Cluster expansion of a lattice gas on the sawtooth chain: how to share the energy among clusters

The infinite sawtooth chain has sites (0,0) of type A and (1,1) of type B, repeated with period (2,0), with metric R² = x² + y². Each site has an occupation n = 0 or 1, and H = Σ V nᵢnⱼ + Σ W nᵢnⱼnₖ + Σ Y nᵢnⱼnₖnₗ − Σ μ nᵢ, counting each pair once, with couplings labelled by symmetry class. W acts on every image of the right triangle (0,0), (2,0), (1,1) (1/2 per site). Y acts on every image of the parallelogram (0,0), (2,0), (−1,1), (1,1) (1 per site).

class | R² | example | pairs per site
1 | 2 | (0,0) to (1,1), A–B | 1
2 | 4 | (0,0) to (2,0), A–A | 1/2
3 | 10 | (0,0) to (3,1), A–B | 1

Bound the ground-state energy per site, E₀, for (V₁, V₂, V₃, W, Y, μ) = (6, 2, −1, −2, 1, 13), (5, 1, −1, −1, 1, 8) and (8, −1, −1, 1, −1, 13).

With spatial averages θ = ⟨n⟩, P = ⟨nᵢnⱼ⟩, T = ⟨nᵢnⱼnₖ⟩ and U = ⟨nᵢnⱼnₖnₗ⟩, the energy per site is E = V₁P₁ + (1/2)V₂P₂ + V₃P₃ + (1/2)WT + YU − (1/2)μθ_A − (1/2)μθ_B. If a cluster's energy ε averages to E over its symmetry images, then E₀ ≥ min ε. Equal shares divide each coefficient by the number of such terms in the cluster. Optimized shares, from a linear program, move weight between terms that are congruent under the lattice's symmetries. Consistent marginals also allow differences of congruent products that are not in H, which average to zero too. Every bound is checked exactly on all states. The clusters need not be nested, and a site's letter also stands for its value.

sites | cluster | terms in θ_A, θ_B, P₁, P₂, P₃, T, U | states up to symmetry
5 | a (−2,0), b (0,0), c (2,0), d (−1,1), e (1,1) | 3, 2, 4, 2, 2, 2, 2 | 20
7 | a (−2,0), b (0,0), c (2,0), d (4,0), e (−1,1), f (1,1), g (3,1) | 4, 3, 6, 3, 4, 3, 4 | 72
9 | a (−4,0), b (−2,0), c (0,0), d (2,0), e (4,0), f (−3,1), g (−1,1), k (1,1), l (3,1) | 5, 4, 8, 4, 6, 4, 6 | 272
11 | a (−4,0), b (−2,0), c (0,0), d (2,0), e (4,0), f (6,0), g (−3,1), k (−1,1), l (1,1), m (3,1), o (5,1) | 6, 5, 10, 5, 8, 5, 8 | 1056

The 5-site cluster can be checked by hand. The table below lists its states up to symmetry, with their sums of the terms in θ_A, θ_B, P₁, P₂, P₃, T, U, and their energies.
For (6, 2, −1, −2, 1, 13), equal shares for (θ_A, θ_B, P₁, P₂, P₃, T, U) are (−13/6, −13/4, 3/2, 1/2, −1/2, −1/2, 1/2), which gives ε₁ ≥ −53/6. Adding (19/24)(ad + ce) − (19/24)(bd + be), which averages to 0, gives ε₁′ ≥ −29/4.
For (5, 1, −1, −1, 1, 8), equal shares are (−4/3, −2, 5/4, 1/4, −1/2, −1/4, 1/2), which gives ε₂ ≥ −31/6. Adding (1/2)(ad + ce) − (1/2)(bd + be), which averages to 0, gives ε₂′ ≥ −25/6.
For (8, −1, −1, 1, −1, 13), equal shares are (−13/6, −13/4, 2, −1/4, −1/2, 1/4, −1/2), which gives ε₃ ≥ −47/6. Adding (5/12)(ad + ce) − (5/12)(bd + be), which averages to 0, gives ε₃′ ≥ −7.

abcde | sums of its terms | 12ε₁ | 24ε₁′ | 12ε₂ | 12ε₂′ | 12ε₃ | 12ε₃′
00000 | 0, 0, 0, 0, 0, 0, 0 | 0 | 0 | 0 | 0 | 0 | 0
00001 | 0, 1, 0, 0, 0, 0, 0 | −39 | −78 | −24 | −24 | −39 | −39
00011 | 0, 2, 0, 0, 0, 0, 0 | −78 | −156 | −48 | −48 | −78 | −78
00100 | 1, 0, 0, 0, 0, 0, 0 | −26 | −52 | −16 | −16 | −26 | −26
00101 | 1, 1, 1, 0, 0, 0, 0 | −47 | −75 | −25 | −19 | −41 | −36
00110 | 1, 1, 0, 0, 1, 0, 0 | −71 | −142 | −46 | −46 | −71 | −71
00111 | 1, 2, 1, 0, 1, 0, 0 | −92 | −165 | −55 | −49 | −86 | −81
01000 | 1, 0, 0, 0, 0, 0, 0 | −26 | −52 | −16 | −16 | −26 | −26
01001 | 1, 1, 1, 0, 0, 0, 0 | −47 | −113 | −25 | −31 | −41 | −46
01011 | 1, 2, 2, 0, 0, 0, 0 | −68 | −174 | −34 | −46 | −56 | −66
01100 | 2, 0, 0, 1, 0, 0, 0 | −46 | −92 | −29 | −29 | −55 | −55
01101 | 2, 1, 2, 1, 0, 1, 0 | −55 | −110 | −26 | −26 | −43 | −43
01110 | 2, 1, 1, 1, 1, 0, 0 | −73 | −165 | −44 | −50 | −76 | −81
01111 | 2, 2, 3, 1, 1, 1, 1 | −76 | −171 | −35 | −41 | −70 | −75
10100 | 2, 0, 0, 0, 0, 0, 0 | −52 | −104 | −32 | −32 | −52 | −52
10101 | 2, 1, 1, 0, 1, 0, 0 | −79 | −139 | −47 | −41 | −73 | −68
10111 | 2, 2, 2, 0, 2, 0, 0 | −106 | −174 | −62 | −50 | −94 | −84
11100 | 3, 0, 0, 2, 0, 0, 0 | −66 | −132 | −42 | −42 | −84 | −84
11101 | 3, 1, 2, 2, 1, 1, 0 | −81 | −162 | −45 | −45 | −78 | −78
11111 | 3, 2, 4, 2, 2, 2, 2 | −84 | −168 | −36 | −36 | −84 | −84

For (6, 2, −1, −2, 1, 13), take vacancies only where x ≡ 0 mod 4 (4-site cell). Its moments (θ_A, θ_B, P₁, P₂, P₃, T, U) are (1/2, 1, 1/2, 0, 1/2, 0, 0), so E₀ ≤ −29/4. The table gives a lowest state of each cluster under equal shares, and its lower bounds. Gaps, in brackets, are relative to the ordering energy (a uniformly random configuration’s energy minus this one’s), −81/16 + 29/4 = 35/16. Consistent marginals gain nothing over optimized shares on these clusters.

sites | lowest state | equal | optimized
5 | 10111 | −53/6 (72%) | −29/4
7 | 1001111 | −33/4 (46%) | −29/4
9 | 101011111 | −121/15 (37%) | −29/4
11 | 10010111111 | −157/20 (27%) | −29/4

So E₀ = −29/4. On 5 sites equal shares pick 10111, which, averaged over the cluster's symmetries, gives ⟨bd⟩ = 0 but ⟨ad⟩ = 1, although these are congruent.

For (5, 1, −1, −1, 1, 8), take vacancies only where x ≡ 0 mod 3 (6-site cell). Its moments are (2/3, 2/3, 1/3, 1/3, 2/3, 0, 0), so E₀ ≤ −25/6. Gaps, in brackets, are relative to the ordering energy, −23/8 + 25/6 = 31/24. Consistent marginals gain nothing over optimized shares on these clusters.

sites | lowest state | equal | optimized
5 | 10111 | −31/6 (77%) | −25/6
7 | 1001111 | −29/6 (52%) | −25/6
9 | 100011111 | −281/60 (40%) | −25/6
11 | 10000111111 | −55/12 (32%) | −25/6

So E₀ = −25/6.

For (8, −1, −1, 1, −1, 13), take particles on type A and vacancies on type B. Its moments are (1, 0, 0, 1, 0, 0, 0), so E₀ ≤ −7. Gaps, in brackets, are relative to the ordering energy, −39/8 + 7 = 17/8. Consistent marginals gain nothing over optimized shares on these clusters.

sites | lowest state | equal | optimized
5 | 10111 | −47/6 (39%) | −7
7 | 1001111 | −91/12 (27%) | −7
9 | 100011111 | −223/30 (20%) | −7
11 | 11001101110 | −22/3 (16%) | −7

So E₀ = −7.

The linear programs for the two largest clusters took 0.1 s on 9 sites and 0.6 s on 11 sites.